Stark shift of bromoacetaldehyde at 5 kV/cm

Treat bromoacetaldehyde (SMILES O=CCBr), with the dihedral Br–C–C–O near 130°, as a rigid rotor with principal axes a, b and c, ignoring nuclear spin and any torsion or inversion (whose tunnelling can average away a component of a real dipole). Its calculated dipole (B3LYP/def2-SVPD) is 0.96 D along the a axis, 1.23 D along the b axis and 1.2 D along the c axis. With no angular momentum about the field, a state is a function of the field's direction n = (x, y, z) in the frame (a, b, c). In GHz, with its rounded rotational constants, a coupling of 0.5034 per D·kV/cm and L = −i n×∇ on the unit sphere,

H = 23.93 L_x² + 1.906 L_y² + 1.843 L_z² − 2.42x − 3.1y − 3.02z.

Bound its lowest eigenvalue E, and how well 5 kV/cm orients the dipole. All claims are about this model, not about experiment.

Bounds, including derived ones and any figure marked "at least", are rounded outwards (lower ones down, upper ones up), and the field term's minimum is rounded down. Gaps and percentages come from the printed bounds.

The field term alone gives E ≥ −4.95851. To use the kinetic energy, take Barta's bound E ≥ min Hψ/ψ with ψ = exp(k·n). The linear part of this local energy is (3.749k_x − 2.42)x + (25.773k_y − 3.1)y + (25.836k_z − 3.02)z, and the rest is −23.93(n×k)_x² − 1.906(n×k)_y² − 1.843(n×k)_z². Cancelling the linear part, with k ≈ (0.646, 0.12, 0.117), proves E ≥ −1.455. The better choice k = (0.45, 0.1103, 0.1073) has

Hψ/ψ ≈ −0.733x − 0.2572y − 0.2478z − 0.0444x² + 0.183xy + 0.1841xz − 0.6487y² + 0.5664yz − 0.6771z².

Add 0.947(x² + y² + z² − 1), which is zero, and complete the squares:

0.9026(x + 0.1013y + 0.102z − 0.406)² + 0.289(y + 0.9477z − 0.3165)² + 0.0009564(z + 0.1669)² − 1.1248.

Done in exact fractions, this gives E ≥ −1.125.

From above, k = (0.57, 0.12, 0.115) has |⟨n⟩| = coth 2|k| − 1/(2|k|) = 0.362996, with |k| = 0.593738, and energy (0.362996/0.593738)(1.8745·0.57² + 12.8865·0.12² + 12.918·0.115² − 2.42·0.57 − 3.1·0.12 − 3.02·0.115). Hence E ≤ −0.6928.

For a convergent ladder, keep the spherical harmonics up to J, and within the rest replace the field term by its minimum, about −4.95851. That lowers H and leaves only shell J + 1 coupled; higher shells lie above 1.843(J + 2)(J + 3) − 4.95851. At J = 0 the coupled levels solve E = −2.42²/[3(−1.210 − E)] − 3.1²/[3(20.814 − E)] − 3.02²/[3(20.877 − E)], and the bound is the least of all these.

J | lower | Ritz (upper) | gap/|E| | time
0 | −2.3 | 0 | 330% | 6 ms
1 | −0.706 | −0.676 | 4.3% | 5 ms
2 | −0.69797 | −0.69784 | 0.019% | 7 ms
3 | −0.69795166 | −0.69795144 | 3.2×10⁻⁵% | 6 ms
4 | −0.69795164 | −0.69795163 | 1.4×10⁻⁶% | 8 ms

So the exponentials miss E by 61% from below and 0.74% from above, and the ladder passes them at J = 1 and J = 2. Second-order perturbation theory, −(2.42²/3.749 + 3.1²/25.773 + 3.02²/25.836)/3 = −0.7627, is too low by at least 0.064. Harmonic libration about the field, with quanta 4.311 and 13.61, gives half their sum less 4.95851, or 4.002, too high by at least 4.6. Taken alone, the dipole along a gives [−0.47706, −0.47705], the dipole along b gives [−0.12406, −0.12405] and the dipole along c gives [−0.11747, −0.11746]; their sum is too low by at least 0.020.

E is concave in the field, and its slope against the relative field is −√(2.42² + 3.1² + 3.02²)⟨cos⟩, for the angle between dipole and field. At 4.95 and 5.05 kV/cm it is at least −0.68509 and −0.710909, against at most −0.697951 midway. So (−0.68509 + 0.697951)/0.01 ≤ √(2.42² + 3.1² + 3.02²)⟨cos⟩ ≤ (−0.697951 + 0.710909)/0.01, and for bromoacetaldehyde ⟨cos⟩ lies in [0.2593, 0.2614]. The last Ritz state has ⟨n⟩ = (0.351, 0.073, 0.071), uncertified, for a dipole along (0.488, 0.625, 0.609). The next eigenvalue of this H, 3.749 above E without a field, lies in [3.865503, 3.865504] by the last row's matrices, which is 4.56345 to 4.56346 above it.

Gaps and ratios use the printed bounds unless stated. Intermediate decimals and uncertified values are each rounded from full precision. The comparisons with E use the table's best bounds, which are tighter than the worked exponentials'.